Bounds from the relative motion of a pair: 2 electrons (1 up, 1 down) in a 3D trap at coupling 10

In the 3D continuum and in oscillator units, 2 electrons (1 up, 1 down) have H = Σ (pᵢ² + rᵢ²)/2 + Σ 10/rᵢⱼ, with one pair. Bound the lowest energy E.

Final and intermediate bounds are rounded outwards (lower ones down, upper ones up), with their coefficients rounded in the safe direction. Gaps come from the printed bounds.

1. Hall and Post's identity. Σ pᵢ² = ((Σ pᵢ)² + Σ (pᵢ − pⱼ)²)/2, and the same holds for positions. So H is the centre of mass, at 3/2, plus h = −∇² + r²/4 + 10/r.

2. The pair. If φu > 0 and Q = r(h − ε)(φu)/φ ≥ 0, then h ≥ ε at that angular momentum, by Barta's inequality. The polynomial u is the series solution of Q = 0, cut off and rounded down.
ε = 6.0, φ = exp(−0.12r²): Q = −ru″ − (2 − 0.48r²)u′ + (10 − 5.28r + 0.1924r³)u.
Then u = 1 + 5r gives Q ≥ 44.7r − 24r² + 0.192r³ + 0.962r⁴ ≥ r(r − 2.82)²(5.617 + 0.962r), term by term.
ε = 6.15, φ = exp(−0.16r²): Q = −ru″ − (2 − 0.64r²)u′ + (10 − 5.19r + 0.1476r³)u.
Then u = 1 + 5r + 7.4r² gives Q ≥ 0.41r + 51.2r² − 28.8r³ + 0.738r⁴ + 1.09r⁵ ≥ r²(r − 2.751)²(6.7351 + 1.09r), term by term.
ε = 6.33, φ = exp(−0.21r²): Q = −ru″ − (2 − 0.84r²)u′ + (10 − 5.07r + 0.0736r³)u.
Then u = 1 + 5r + 7.48r² + 4.47r³ gives Q ≥ 0.05r + 0.01r² + 19.41r³ − 11.04r⁴ + 0.5505r⁵ + 0.3289r⁶ ≥ r³(r − 2.834)²(2.4147 + 0.3289r), term by term.
ε = 6.405, φ = exp(−0.24r²): Q = −ru″ − (2 − 0.96r²)u′ + (10 − 4.965r + 0.0196r³)u.
Then u = 1 + 5r + 7.505r² + 4.585r³ + 1.150r⁴ gives Q ≥ 0.005r + 0.005r² + 0.016875r³ + 2.0382r⁴ − 1.1467r⁵ + 0.089866r⁶ + 0.02254r⁷ ≥ r⁴(r − 3.0)²(0.225 + 0.02254r), term by term.
The first polynomial gives E ≥ 3/2 + 6.0 = 7.5, and the last E ≥ 3/2 + 6.405 = 7.905.

3. A trial state. With both in exp(−r²/2), the relative motion has the oscillator energy 3/2, half of it kinetic, and Σ⟨1/rᵢⱼ⟩ = √(2/π) ≤ 0.79789.

4. The upper bound. Stretching only the relative coordinates by t gives ⟨H⟩ ≤ 3/2 + 3/(4t²) + 3t²/4 + 7.9789/t. At t = 1.8, E ≤ 8.595.

Result: 7.905 ≤ E ≤ 8.595. Relative to the trial energy's rise above the free level, 8.595 − 3 = 5.595, the gaps are 19.6% (first polynomial) and 12.3% (last polynomial). The pair's numerical solution, which guided each ε, would raise 7.905 to 7.921 (uncertified).

Second case. 2 electrons (1 up, 1 down) have H = Σ (pᵢ² + rᵢ²)/2 + Σ 15/rᵢⱼ, with one pair.

1. Hall and Post's identity. Σ pᵢ² = ((Σ pᵢ)² + Σ (pᵢ − pⱼ)²)/2, and the same holds for positions. So H is the centre of mass, at 3/2, plus h = −∇² + r²/4 + 15/r.

2. The pair.
ε = 7.6, φ = exp(−0.1r²): Q = −ru″ − (2 − 0.4r²)u′ + (15 − 7r + 0.21r³)u.
Then u = 1 + 7.5r gives Q ≥ 105r − 49.5r² + 0.21r³ + 1.57r⁴ ≥ r(r − 3.20)²(10.25 + 1.57r), term by term.
ε = 7.92, φ = exp(−0.175r²): Q = −ru″ − (2 − 0.7r²)u′ + (15 − 6.87r + 0.1275r³)u.
Then u = 1 + 7.5r + 17.6r² + 18.1r³ gives Q ≥ 0.03r + 0.525r² + 175.3r³ − 85.39r⁴ + 2.244r⁵ + 2.307r⁶ ≥ r³(r − 3.204)²(17.027 + 2.307r), term by term.
ε = 8.04, φ = exp(−0.21r²): Q = −ru″ − (2 − 0.84r²)u′ + (15 − 6.78r + 0.0736r³)u.
Then u = 1 + 7.5r + 17.6r² + 18.2r³ + 9.16r⁴ gives Q ≥ 0.12r + 1.05r² + 0.1136r³ + 60.42r⁴ − 30.04r⁵ + 1.339r⁶ + 0.6741r⁷ ≥ r⁴(r − 3.25)²(5.720 + 0.6741r), term by term.
ε = 8.112, φ = exp(−0.245r²): Q = −ru″ − (2 − 0.98r²)u′ + (15 − 6.642r + 0.0099r³)u.
Then u = 1 + 7.5r + 17.64r² + 18.51r³ + 9.753r⁴ + 2.594r⁵ + 0.2984r⁶ gives Q ≥ 0.018r + 0.015r² + 0.00942r³ + 0.02523r⁴ + 0.00417r⁵ + 0.14050r⁶ − 0.13083r⁷ + 0.025680r⁸ + 0.0029541r⁹ ≥ r⁶(r − 1.92)²(0.03702 + 0.0029541r), term by term.
The first polynomial gives E ≥ 3/2 + 7.6 = 9.1, and the last E ≥ 3/2 + 8.112 = 9.612.

3. A trial state. As in the last case.

4. The upper bound. Stretching only the relative coordinates by t gives ⟨H⟩ ≤ 3/2 + 3/(4t²) + 3t²/4 + 11.969/t. At t = 2.04, E ≤ 10.669.

Result: 9.612 ≤ E ≤ 10.669. Relative to the trial energy's rise above the free level, 10.669 − 3 = 7.669, the gaps are 20.5% (first polynomial) and 13.8% (last polynomial). The pair's numerical solution would raise 9.612 to 9.628 (uncertified).

Third case. 2 electrons (1 up, 1 down) have H = Σ (pᵢ² + rᵢ²)/2 + Σ 20/rᵢⱼ, with one pair.

1. Hall and Post's identity. Σ pᵢ² = ((Σ pᵢ)² + Σ (pᵢ − pⱼ)²)/2, and the same holds for positions. So H is the centre of mass, at 3/2, plus h = −∇² + r²/4 + 20/r.

2. The pair.
ε = 9.1, φ = exp(−0.085r²): Q = −ru″ − (2 − 0.34r²)u′ + (20 − 8.59r + 0.2211r³)u.
Then u = 1 + 10r gives Q ≥ 191.4r − 82.5r² + 0.2211r³ + 2.211r⁴ ≥ r(r − 3.494)²(15.671 + 2.211r), term by term.
ε = 9.3, φ = exp(−0.14r²): Q = −ru″ − (2 − 0.56r²)u′ + (20 − 8.46r + 0.1716r³)u.
Then u = 1 + 10r + 31r² + 45r³ gives Q ≥ 5.54r + r² + 672r³ − 304r⁴ + 5.31r⁵ + 7.72r⁶ ≥ r³(r − 3.401)²(57.821 + 7.72r), term by term.
ε = 9.45, φ = exp(−0.18r²): Q = −ru″ − (2 − 0.72r²)u′ + (20 − 8.37r + 0.1204r³)u.
Then u = 1 + 10r + 31r² + 45r³ + 34r⁴ gives Q ≥ 5.63r + 3.5r² + 5.29r³ + 401r⁴ − 183r⁵ + 5.41r⁶ + 4.09r⁷ ≥ r⁴(r − 3.45)²(33.63 + 4.09r), term by term.
ε = 9.629, φ = exp(−0.235r²): Q = −ru″ − (2 − 0.94r²)u′ + (20 − 8.219r + 0.0291r³)u.
Then u = 1 + 10r + 31.96r² + 47.20r³ + 37.07r⁴ + 16.22r⁵ + 3.810r⁶ gives Q ≥ 0.021r + 0.01r² + 0.03466r³ + 0.2582r⁴ + 0.014906r⁵ + 20.495r⁶ − 8.7473r⁷ + 0.47200r⁸ + 0.11087r⁹ ≥ r⁶(r − 3.91)²(1.339 + 0.11087r), term by term.
The first polynomial gives E ≥ 3/2 + 9.1 = 10.6, and the last E ≥ 3/2 + 9.629 = 11.129.

3. A trial state. As in the last case.

4. The upper bound. Stretching only the relative coordinates by t gives ⟨H⟩ ≤ 3/2 + 3/(4t²) + 3t²/4 + 15.958/t. At t = 2.23, E ≤ 12.537.

Result: 11.129 ≤ E ≤ 12.537. Relative to the trial energy's rise above the free level, 12.537 − 3 = 9.537, the gaps are 20.3% (first polynomial) and 14.8% (last polynomial). The pair's numerical solution would raise 11.129 to 11.155 (uncertified).